Weighted cluster bounds for the t–J–V model on a two-dimensional net with four-rings, hexagons and three sites per cell at n = 4/9

Spin-½ electrons move on an infinite two-dimensional lattice with sites A, B and C in each cell, and the operators c are projected so that no site is doubly occupied. Each cell's bonds, with the far end's cell offset in brackets, are of three types:
  α: A–B, B–A(1,1)
  β: B–C, C–B(1,1)
  γ: C–C(0,1)
Coordination numbers are 2 for A, and 4 for B and C.

  H = Σ_bonds [−t T_ij + V n_i n_j + J(S_i·S_j − (1/4) n_i n_j)],

with T_ij = Σ_σ (c†_iσ c_jσ + h.c.), n_i = n_i↑ + n_i↓ and S_i the spin at i. Here t = 1, V = 1 and J = 0.4. There are n = 4/9 electrons per site, or 4/3 per cell, and e is the ground-state energy per site. How well do clusters of 2 to 10 sites bound e from below?

Bounds are rounded outwards (lower ones down, upper ones up), and levels are rounded down unless marked “about”. Gaps and percentages come from the printed numbers.

Single bonds. Sharing each site's terms equally among its bonds writes H − μ Σ n_i, with μ = −2.8, as a sum of two-site operators h.
  α, 2 per cell (1 = A, 2 = B): h = −T_12 + 0.4 S_1·S_2 + 0.9 n_1 n_2 + 1.4 n_1 + 0.7 n_2. With N = 0 to 2 electrons the lowest levels are 0, 1.05 − 0.05√449 ≥ −0.0095 and 2.7.
  β, 2 per cell (1 = B, 2 = C): h = −T_12 + 0.4 S_1·S_2 + 0.9 n_1 n_2 + 0.7(n_1 + n_2). The levels are 0, −0.3 and 2.
  γ, 1 per cell (1 = C, 2 = C): the same h as β.
A cell has ⟨Σ n_i⟩ = 4/3, so e ≥ [2 × (−0.0095) + 2 × (−0.3) − 0.3 − 2.8 × 4/3]/3 ≥ −1.5508.

Upper bounds come from trial states. Uncorrelated sites, filled at random, have energy 8/27. A Fermi sea with one fixed spin direction on each site (a net spin of 0.22 per site) gives e ≤ −0.5285. Separate strips holding 14/15 of the bonds, in matrix-product states of bond dimension 120, give e ≤ −0.5782. A gap is the distance from a lower bound to −0.5782, relative to the energy 8/27 + 0.5782 ≈ 0.8745 gained over the uncorrelated sites.

Anderson's clusters. Averaging a ground state over the lattice's symmetries keeps its energy and gives equivalent terms equal means. So if a cluster operator h has the same total coefficient, for each type of term, as one cell of H − μ Σ n_i, then 3e − (4/3)μ = ⟨h⟩, which is at least the lowest level λ of h over all sectors of particle number and Sᶻ. Each bound has its own best μ, and a cluster's means refer to a mixture of the lowest states of h with the right density. Several clusters (I, II, …) may share h, and then their λ add. In equal sharing, each of them counts once for every symmetric copy that it has per cell. The table gives the lower bound on e when each total is shared equally, and when the shares are optimized. Sites are named by position, so B10 is site B of cell (1,0).
row | sites | shape | bonds | largest sector | equal weights | optimized | gap | seconds
(a) | B00 C00 A11; B00 C00 C01 | path; path | 1α 1β; 1β 1γ | 6 | −1.2194 | −1.1290 | 63% | <0.1
(b) | B00 C00 C01 A11 | path | 1α 1β 1γ | 12 | −1.0777 | −1.0733 | 57% | <0.1
(c) | B00 C00 C01 A11 B11 | 4-ring, one dangling site | 2α 2β 1γ | 30 | −0.9706 | −0.9659 | 44% | <0.1
(d) | B00 C00 B01 C01 A11 B11 | 4-ring, two dangling sites | 2α 3β 1γ | 90 | −0.9586 | −0.9391 | 41% | <0.1
(e) | C00 B01 C01 C02 A12 B12 | 4-ring, two dangling sites | 2α 2β 2γ | 90 | −0.8908 | −0.8865 | 35% | <0.1
(f) | B00 C00 B01 C01 A11 B11 A12 | 4-ring, three dangling sites | 3α 3β 1γ | 210 | −0.9775 | −0.9350 | 41% | 0.2
(g) | B00 C00 C01 A11 B11 C11 A22 | 4-ring, three dangling sites | 3α 3β 1γ | 210 | −0.8845 | −0.8207 | 28% | 0.3
(h) | B00 C00 B01 C01 A11 B11 A12 B12 | two 4-rings | 4α 4β 1γ | 560 | −0.9005 | −0.9005 | 37% | 0.2
(i) | C00 B01 C01 C02 A12 B12 C12 A23 | 4-ring, four dangling sites | 3α 3β 2γ | 560 | −0.8010 | −0.7470 | 19% | 0.7
(j) | A00 B00 C00 B01 C01 A11 B11 A12 B12 | two 4-rings, one dangling site | 5α 4β 1γ | 1680 | −0.8951 | −0.8467 | 31% | 2
(k) | B00 C00 C10 A11 B11 C11 C12 A22 B22 | two 4-rings, two dangling sites | 4α 4β 2γ | 1680 | −0.8439 | −0.7400 | 19% | 2
(l) | B00 C00 B01 C01 A11 B11 C11 A12 B12 C12 | two 4-rings, 6-ring | 4α 6β 2γ | 4200 | −0.8796 | −0.8541 | 32% | 5
(m) | C00 C10 A11 B11 C11 C12 A22 B22 C22 A33 | 4-ring, six dangling sites | 4α 4β 2γ | 4200 | −0.7678 | −0.7229 | 17% | 3
With equal weights (f), (h), (j), (k) and (l) each lose to some smaller cluster. Optimized, (i) with 8 sites beats every equal-weight row. At equal size, optimized (i) beats (h) and (m) beats (l) despite having fewer bonds.

Number the sites as listed, from 1. Row (a) has bonds α 13, β 12 in I and β 12, γ 23 in II. Its optimized weights, at μ = 0.26, round to
  h on I = −2 T_13 − 1.4 T_12 + 0.8 S_1·S_3 + 0.08 S_1·S_2 + 1.8 n_1 n_3 + 0.85 n_1 n_2 − 0.26 n_3 + 0.02 n_1 − 0.44 n_2.
  h on II = −0.6 T_12 − T_23 + 0.72 S_1·S_2 + 0.4 S_2·S_3 + 0.95 n_1 n_2 + 0.9 n_2 n_3 − 0.28 n_1 + 0.13 n_2 + 0.05 n_3.
With 0, 1, 2, … electrons the lowest levels are about 0.00, −2.599, −2.598, 1.37 on I; 0.00, −1.135, −1.135, 1.16 on II. The proved minima give e ≥ [−2.5986 − 1.1350 + 0.26 × 4/3]/3 ≥ −1.1290.

Row (c) has bonds α 14 45, β 12 25, γ 23. Its optimized weights, at μ = 0.855, round to
  h = −2(T_14 + T_45)/2 − 2(T_12 + T_25)/2 − T_23 + 0.8(S_1·S_4 + S_4·S_5)/2 + 0.8(S_1·S_2 + S_2·S_5)/2 + 0.4 S_2·S_3 + 1.8(n_1 n_4 + n_4 n_5)/2 + 1.8(n_1 n_2 + n_2 n_5)/2 + 0.9 n_2 n_3 − 0.855 n_4 − 0.855(n_1 + n_5)/2 − 0.239 n_2 − 0.616 n_3.
The levels are about 0.00, −2.62, −4.038, −4.038, −2.15, 1.05. The proved minimum gives e ≥ [−4.0376 + 0.855 × 4/3]/3 ≥ −0.9659.

Row (d) has bonds α 15 56, β 12 26 34, γ 24. Its optimized weights, at μ = 0.18, round to
  h = −2(T_15 + T_56)/2 − 1.61(T_12 + T_26)/2 − 0.39 T_34 − T_24 + 0.8(S_1·S_5 + S_5·S_6)/2 − 0.34(S_1·S_2 + S_2·S_6)/2 + 1.14 S_3·S_4 + 0.4 S_2·S_4 + 1.8(n_1 n_5 + n_5 n_6)/2 + 1.11(n_1 n_2 + n_2 n_6)/2 + 0.69 n_3 n_4 + 0.9 n_2 n_4 − 0.18 n_5 − 0.25(n_1 + n_6)/2 + 0.07 n_3 − 0.07 n_2 − 0.11 n_4.
The levels are about 0.00, −2.07, −3.056, −3.058, −2.72, −0.42, 2.61. The proved minimum gives e ≥ [−3.0580 + 0.18 × 4/3]/3 ≥ −0.9394. A separate certificate, not shown, has less rounded coefficients, and its own minimum over all particle numbers gives −0.9391.

Row (e) has bonds α 25 56, β 23 36, γ 13 34. In its certificate, at μ = 0.51, h is the sum over rows of the coefficient times the average of the operators.
operators | equal share | mean at equal shares (uncertified) | optimized coefficient, rounded
n_i on C, total −0.51:
  n_1, n_4 | 2/3 | 0.31 | −0.47
  n_3 | 1/3 | 0.45 | −0.04
The terms that leave no choice add −2(T_25 + T_56)/2 − 2(T_23 + T_36)/2 − (T_13 + T_34)/2 + 0.8(S_2·S_5 + S_5·S_6)/2 + 1.8(n_2 n_5 + n_5 n_6)/2 + 0.8(S_2·S_3 + S_3·S_6)/2 + 1.8(n_2 n_3 + n_3 n_6)/2 + 0.4(S_1·S_3 + S_3·S_4)/2 + 0.9(n_1 n_3 + n_3 n_4)/2 − 0.51 n_5 − 0.51(n_2 + n_6)/2.
The levels are about 0.00, −2.33, −3.340, −3.339, −3.319, −1.17, 2.12. The proved minimum gives e ≥ [−3.3398 + 0.51 × 4/3]/3 = −0.8866. A separate certificate with less rounded coefficients gives −0.8865. Equal weights let ⟨n_3⟩ exceed ⟨n_1⟩ by 0.14, and the optimum brings both to about 0.41.

Reweighting (e) gains 0.0043, or 1.4% of its gap at equal weights.

The gap 0.3083 of (e) splits among the terms of H by the difference of their uncertified means:
term | coefficient per site | mean in the bound | in the best trial state | part of the gap
T_ij on α bonds | −2/3 | 0.687 | 0.537 | 0.100
T_ij on β bonds | −2/3 | 0.595 | 0.371 | 0.149
T_ij on γ bonds | −1/3 | 0.403 | 0.357 | 0.015
S_i·S_j on α bonds | 4/15 | −0.066 | −0.042 | 0.006
n_i n_j on α bonds | 0.6 | 0.088 | 0.126 | 0.023
S_i·S_j on β bonds | 4/15 | −0.060 | −0.024 | 0.010
n_i n_j on β bonds | 0.6 | 0.080 | 0.104 | 0.014
S_i·S_j on γ bonds | 2/15 | 0.001 | −0.007 | −0.001
n_i n_j on γ bonds | 0.3 | 0.116 | 0.090 | −0.008

Result: −0.7229 ≤ e ≤ −0.5782, a gap of 17%. The lower bound comes from row (m), by a separate certificate that is not shown. The best mean-field energy found, −0.5285, is too high by 0.0497 to 0.1944.